Consistent marginals for the spin-½ Ising chain with a field along z

Each site n ∈ ℤ has a spin Sₙ of length ½ (ħ = 1), and

H = Σₙ [SˣₙSˣₙ₊₁ − 0.5 Sᶻₙ].

Bound the ground-state energy per site, e, by requiring a cluster's density matrix to look translation invariant.

Gaps and percentages come from the printed, rounded numbers.

On S₁…S₄, sharing each term equally among its copies gives

K = (1/3) (Sˣ₁Sˣ₂ + Sˣ₂Sˣ₃ + Sˣ₃Sˣ₄) − (1/8) (Sᶻ₁ + Sᶻ₂ + Sᶻ₃ + Sᶻ₄),

whose translates add up to H. The sectors of K begin at −0.33382 for even parity of the number of steps down from all spins up and −0.306 for odd. So e ≥ −0.33382 (bounds are verified and rounded outwards). Averaged over translations, the true state has the same reduced density matrix (marginal) on S₁S₂S₃ and S₂S₃S₄, and minimizing ⟨K⟩ under that condition raises the bound to −0.32665. To see what matters, each row below requires one more operator to have the same mean on all its copies in the cluster. Each was picked for its gain and simplicity, from up to 13 tried at that step.

operator | copies' means in the previous optimal density matrix | e ≥ | part of the full gain so far
Sᶻₙ | 0.378, 0.304, 0.304, 0.378 | −0.32831 | 77%
SˣₙSˣₙ₊₁ | −0.169, −0.148, −0.169 | −0.32665 | 100%

The multipliers of these conditions add terms that cancel between translates. Rounded, they give the certificate

K′ = 0.25 Sˣ₁Sˣ₂ + 0.5 Sˣ₂Sˣ₃ + 0.25 Sˣ₃Sˣ₄ − 0.05 Sᶻ₁ − 0.2 Sᶻ₂ − 0.2 Sᶻ₃ − 0.05 Sᶻ₄.

The sectors of K′ begin at −0.327102 for even parity and −0.309 for odd. So e ≥ −0.32711. The last row's −0.32665 uses the multipliers before rounding, in a separate certificate.

On S₁…S₅, equal shares give −0.33063, and equal marginals on S₁…S₄ and S₂…S₅ give −0.32361.

operator | copies' means in the previous optimal density matrix | e ≥ | part of the full gain so far
Sᶻₙ | 0.39, 0.31, 0.30, 0.31, 0.39 | −0.32576 | 69%
SˣₙSˣₙ₊₁ | −0.169, −0.151, −0.151, −0.169 | −0.32361 | 100%

Rounded, the multipliers of these conditions give

K″ = 0.14 Sˣ₁Sˣ₂ + 0.36 Sˣ₂Sˣ₃ + 0.36 Sˣ₃Sˣ₄ + 0.14 Sˣ₄Sˣ₅ − 0.02 Sᶻ₁ − 0.14 Sᶻ₂ − 0.18 Sᶻ₃ − 0.14 Sᶻ₄ − 0.02 Sᶻ₅.

The sectors of K″ begin at −0.32375 for even parity and −0.317 for odd. So e ≥ −0.32375. The last row's −0.32361 uses the multipliers before rounding, in a separate certificate.

Matrix-product states of bond dimension χ give e ≤ −0.3181 (χ = 2), −0.31829 (χ = 4) and −0.3183 (χ = 8 to 32). The best product state found has −0.31250, so the correlation energy is about 0.00580. The table's three lower bounds impose no condition, equal means for the terms of H, and equal marginals. The gap from the third to −0.3183 is given relative to the correlation energy.

cluster | states | no condition | terms of H | marginals | gap | time
S₁S₂ | 4 | −0.354 | −0.354 | −0.354 | 616% | 0.4 s
S₁S₂S₃ | 8 | −0.340 | −1/3 | −1/3 | 259% | 0.03 s
S₁…S₄ | 16 | −0.33382 | −0.32665 | −0.32665 | 144% | 0.03 s
S₁…S₅ | 32 | −0.33063 | −0.32361 | −0.32361 | 92% | 0.04 s
S₁…S₆ | 64 | −0.329 | −0.3220 | −0.3220 | 64% | 0.06 s
S₁…S₇ | 128 | −0.3272 | −0.3210 | −0.3210 | 47% | 0.6 s

Hence −0.3210 ≤ e ≤ −0.3183. The lower bound comes from the marginals on S₁…S₇, by a separate certificate that is not printed. On S₁…S₇, operators outside H add nothing to the digits of −0.3210.

uncertified mean | optimum on 4 spins | on 7 | trial state
SˣₙSˣₙ₊₁ | −0.163 | −0.161 | −0.159
Sᶻₙ | 0.327 | 0.321 | 0.318

The optimum has entropy under 0.01 bits on S₁…S₄ but 0.67 on S₁S₂S₃, a drop that no translation-invariant state can have. On S₁…S₇ the drop is 0.68 bits.

With coefficient g on O = Sᶻₙ, equal marginals within S₁…S₆ and freshly optimized trial states with χ ≤ 16 give:

g | e ≥ | e ≤ | product state | gap | ⟨O⟩ at the optimum | in the trial state
−0.25 | −0.26603 | −0.26588 | −0.26563 | 60% | 0.133 | 0.129
−0.5 | −0.3220 | −0.3183 | −0.31250 | 64% | 0.322 | 0.318
−0.75 | −0.4191 | −0.4179 | −0.3906 | 4.4% | 0.433 | 0.439
−1 | −0.53206 | −0.53177 | −0.50000 | 0.91% | 0.466 | 0.467
−1.5 | −0.771023 | −0.770982 | −0.750000 | 0.20% | 0.486 | 0.486